How much charge puts ClH¹⁷⁺'s 1sσ level at −1250/9?

An electron in ℝ³ has H = −½Δ − λ(17/r_A + 1/r_B) in atomic units, with A and B fixed 0.12 apart. 1sσ is the lowest level with axial angular momentum 0. We enclose the coupling λ at which its energy is −1250/9.

Bounds are rounded outwards (lower ones down, upper ones up), and the denominator ⟨P·WP⟩ is rounded down. Gaps come from the printed bounds.

Put ξ = (r_A+r_B)/0.12, η = (r_B−r_A)/0.12 and ψ = e^(−ξ)P(ξ,η). Times 2r_Ar_B, the equation becomes LP = λWP, with W = 2.16ξ + 1.92η ≥ 0.24 and
LP = −(ξ²−1)(P_ξξ − 2P_ξ) − 2ξ(P_ξ − P) − (1−η²)(P_ηη − P) + 2ηP_η.
L is symmetric for the weight e^(−2ξ), under which ξ and η are independent, with ⟨ξ⟩ = 3/2, ⟨ξ²⟩ = 5/2, ⟨η²⟩ = 1/3, ⟨η⁴⟩ = 1/5, ⟨η⁶⟩ = 1/7, ⟨η⁸⟩ = 1/9 and ⟨η¹⁰⟩ = 1/11.

λ is the lowest eigenvalue of this problem, and Temple's bound needs a floor ρ under the second. The values of 1/λ are the eigenvalues of the attraction relative to −½Δ + 1250/9. For one charge Z they are (3/50)Z times 1 (once), 1/2, 1/3, …, from hydrogen's levels at m = 0. By Weyl's inequality, the sum's second is at most A's second plus B's first. So 1/λ₂ ≤ (51/50)(1/2) + (3/50)(1), and ρ = 100/57 will do. Adding the two top ones already gives λ ≥ 25/27.

L acts as
L(1) = 1 + 2ξ − η²,
L(η) = 3η + 2ξη − η³,
L(η²) = −2 + 7η² + 2ξη² − η⁴,
L(η³) = −6η + 13η³ + 2ξη³ − η⁵,
so P = 14 + 13η + 7η² + 2η³ has LP = 28ξ + 27η + 26ξη + 35η² + 14ξη² + 13η³ + 4ξη³ − 7η⁴ − 2η⁵ and WP = 30.24ξ + 26.88η + 28.08ξη + 24.96η² + 15.12ξη² + 13.44η³ + 4.32ξη³ + 3.84η⁴.
Then ⟨P·LP⟩/⟨P·WP⟩ ≈ 1362.203/1428.571, the mean, is between 0.95354 and 0.95355, so λ ≤ 0.95355. The residual f = LP − 0.95WP is
−0.728ξ + 1.464η − 0.676ξη + 11.288η² − 0.364ξη² + 0.232η³ − 0.104ξη³ − 10.648η⁴ − 2η⁵.
Averaged over η, f² is about 4.022 − 3.272ξ + 0.9151ξ², and its exact coefficients give ⟨f²⟩ ≤ 1.41. The variance is at most ⟨f²/W⟩/⟨P·WP⟩, and W ≥ 0.24 puts that under 1.41/(0.24×1428.571) ≤ 0.00412. Temple's bound, mean − variance/(ρ − mean), is λ ≥ 0.95354 − 0.00412/(100/57 − 0.95355) ≥ 0.9483.

Goerisch's device recovers what W ≥ 0.24 wastes: for any polynomial w, ⟨f²/W⟩ ≤ 2⟨fw⟩ − ⟨Ww²⟩ + ⟨(f−Ww)²⟩/0.24. From 5.88 at w = 0, the best w of degrees (0,1) in ξ and η gives 5.78 (λ ≥ 0.94848), (1,2) gives 4.37 (λ ≥ 0.94972), (1,4) gives 1.05 (λ ≥ 0.95262), (2,6) gives 0.750 (λ ≥ 0.95288) and (4,8) gives 0.654 (λ ≥ 0.95296).

At w = 0, dropping any term but the 14 from 14 + 13η + 7η² + 2η³ leaves only λ ≤ 1.11 without 13η, [0.150, 0.977] without 7η² and [0.868, 0.956] without 2η³.

Lehmann's method maximizes Temple's bound over all P of given degrees in ξ and η, still with ρ = 100/57. The small w has the same degrees as P, and the large w, which the gap refers to, one more in ξ and two more in η. Each row raises whichever degree turns out to help more.
degrees | λ ≥ (small w) | λ ≥ (large w) | λ ≤ | gap/λ | time
(0,0) | none | 0.600 | 1.132 | 56% | 1 ms
(0,1) | 0.681 | 0.924 | 0.973 | 5.1% | 2 ms
(0,2) | 0.9292 | 0.9497 | 0.9545 | 0.50% | 3 ms
(0,3) | 0.95116 | 0.95308 | 0.95349 | 0.043% | 4 ms
(0,4) | 0.95244 | 0.95330 | 0.95347 | 0.018% | 5 ms
(1,4) | 0.953317 | 0.953402 | 0.953427 | 0.0026% | 20 ms
(2,4) | 0.9533958 | 0.9534173 | 0.9534254 | 0.00085% | 40 ms
(2,5) | 0.9534114 | 0.9534217 | 0.9534251 | 0.00036% | 50 ms
(3,5) | 0.95342229 | 0.95342418 | 0.95342489 | 7.4×10⁻⁵% | 90 ms

By scaling, charges 17 and 1 at the distance 0.12λ have the energy (−1250/9)/λ². By the virial theorem, distance times energy falls as they part, so ClH¹⁷⁺ at 0.12 has 1sσ below (−1250/9)/0.953425 ≤ −145.6.